Ground-state bootstrap of coupled anharmonic modes

On the whole of ℝ², with ħ = 1, H = 0.5p_x² + p_y² + V and
  V = −x² + 0.5x⁴ + y² + x²y − 0.25xy.
Bound the ground energy E₀ on both sides.

Bounds, including derived ones, are rounded outwards (lower ones down, upper ones up). Widths, growth factors and percentages come from the printed numbers, and keep two significant digits.

The partial derivatives of V are
  V_x = 2x³ + 2xy − 2x − 0.25y
  V_y = x² − 0.25x + 2y
Stationarity, ⟨[H, O]⟩ = 0, gives
  O = xp_x: ⟨p_x²⟩ = 2⟨x⁴⟩ + 2⟨x²y⟩ − 2⟨x²⟩ − 0.25⟨xy⟩
  O = yp_y: ⟨p_y²⟩ = 0.5⟨x²y⟩ − 0.125⟨xy⟩ + ⟨y²⟩
  O = p_x: 2⟨x³⟩ + 2⟨xy⟩ − 2⟨x⟩ − 0.25⟨y⟩ = 0
  O = p_y: ⟨x²⟩ − 0.25⟨x⟩ + 2⟨y⟩ = 0
So E₀ = ⟨ε⟩, with ε = 1.5x⁴ + 2.5x²y − 2x² − 0.5xy + 2y².

Every state has ⟨O†O⟩ ≥ 0, and the ground state also has ⟨O†[H, O]⟩ ≥ 0, as O cannot lower its energy. For O = ∂_x + W, with a polynomial W, these are ⟨P⟩ ≥ 0 and ⟨N⟩ ≥ 0, where
  P = xV_x + W² − W_x, N = ½V_xx − 2WV_x + 0.5W_x² + W_y², and likewise in the other variables, with their own ⟨p²⟩ from above as the first term of P.

From below:
  O = ∂_x + 0.31 + 0.22x − 0.25y − 0.26x²: P₁ = 2.0676x⁴ − 0.1144x³ + 2.13x²y − 2.1128x² − 0.36xy + 0.0625y² + 0.6564x − 0.155y − 0.1239
  O = ∂_y + 0.04 − 0.1x + 0.98y + 0.48x²: P₂ = 0.2304x⁴ − 0.096x³ + 1.4408x²y + 0.0484x² − 0.321xy + 1.9604y² − 0.008x + 0.0784y − 0.9784
  ε − 0.5P₁ − P₂ = 0.2358x⁴ + 0.1532x³ − 0.0058x²y − 0.992x² + 0.001xy + 0.00835y² − 0.3202x − 0.0009y + 1.04035
This equals −0.1 + vᵀGv, where the positive pivots of G's Gaussian elimination show that it is a sum of squares:
  v = (y, x², x, 1), G = [0.00835, −0.0029, 0.0005, −0.00045; −0.0029, 0.2358, 0.0766, −0.51; 0.0005, 0.0766, 0.028, −0.1601; −0.00045, −0.51, −0.1601, 1.14035], pivots ≈ 0.0084, 0.23, 0.0029, 0.016
Hence E₀ ≥ −0.1.

From above:
  O = ∂_x + 2x: N₃ = −8x⁴ − 8x²y + 11x² + xy + y + 1
  O = ∂_y + y: N₄ = −2x²y + 0.5xy − 4y² + 2
  −ε − 0.19N₃ − 0.52N₄ + 0.01V_x + 0.06V_y = 0.02x⁴ + 0.02x³ + 0.06x²y − 0.03x² + 0.07xy + 0.08y² − 0.035x − 0.0725y − 1.23
This equals −1.3 + vᵀGv:
  v = (y, x², x, 1), G = [0.08, 0.03, 0.035, −0.03625; 0.03, 0.02, 0.01, −0.03; 0.035, 0.01, 0.03, −0.0175; −0.03625, −0.03, −0.0175, 0.07], pivots ≈ 0.080, 0.0088, 0.014, 0.019
Hence E₀ ≤ 1.3.

Give weight 1 to x and weight 2 to y and each momentum. Both conditions, for all O up to a total weight, and stationarity, for products of two such O, form a semidefinite program in the moments. Its least and greatest ⟨H⟩ bound E₀, and its duals are checked exactly. The width between the bounds is relative to the zero-point energy, E₀ − min V ≈ 2.17.

constraints | free moments | lower | upper | width | seconds
⟨V⟩ with position moments only | 8 | −1.4751 | none | — | 0.01
weight 2, without ⟨O†[H, O]⟩ ≥ 0 | 6 | −0.03 | none | — | 0.01
weight 2 (6 operators) | 7 | −0.03 | 1.16 | 0.55 | 0.03
weight 3 (10 operators) | 15 | 0.646 | 1.05 | 0.19 | 0.04
weight 4 (20 operators) | 24 | 0.69872 | 0.7064 | 0.0035 | 0.1
weight 5 (30 operators) | 42 | 0.699114 | 0.699159 | 2.1×10⁻⁵ | 0.4
weight 6 (50 operators) | 55 | 0.69912620 | 0.69912624 | 1.8×10⁻⁸ | 2

Trial states give E₀ ≤ 0.93 (Hartree product) and E₀ ≤ 0.69912622 (44 oscillator states a variable). The bootstrap's upper bound passes the first at weight 4.

With constraints left out at weight 4, each bound's distance from the opposite end of the best interval, [0.69912620, 0.69912622], grows by the factor in brackets:

restriction | lower | upper
momenta appear in no product | 0.628 (×180) | 1.16 (×63)
⟨O†O⟩ only without momenta | −0.04 (×1800) | 0.95 (×34)
⟨O†O⟩ only to weight 3 | 0.6906 (×21) | 0.773 (×10)
no O of weight 4 acts on x | 0.650 (×120) | 1.05 (×48)
no O of weight 4 acts on y | 0.6958 (×8.2) | 0.83 (×18)

The same constraints bound other means. The further columns are uncertified.

mean of | certified at weight 4 | a loose optimum at weight 2, without ⟨O†[H, O]⟩ ≥ 0 | Hartree product state
x | [−0.966, −0.937] | −0.16 | −0.53
y | [−0.904, −0.887] | −1.10 | −0.58
x² | [1.539, 1.566] | 2.15 | 1.03
y² | [1.551, 1.577] | 1.84 | 0.84
xy | [1.158, 1.189] | 0.71 | 0.31
x⁴ | [4.036, 4.125] | 4.84 | 1.98
p_x² | [0.864, 0.894] | 0.15 | 0.61

The covariance of x and y is in [0.284, 0.358], so they are correlated. The variance of y is at least 0.733, so the dipole sum rule makes its polarizability at least 2 × 0.733² ≥ 1.074. A Gaussian with variances 0.2 and 0.5, centred at (−1.2, −1), gives E₀ ≤ 1.006, above the best upper bound by 14% of the zero-point energy.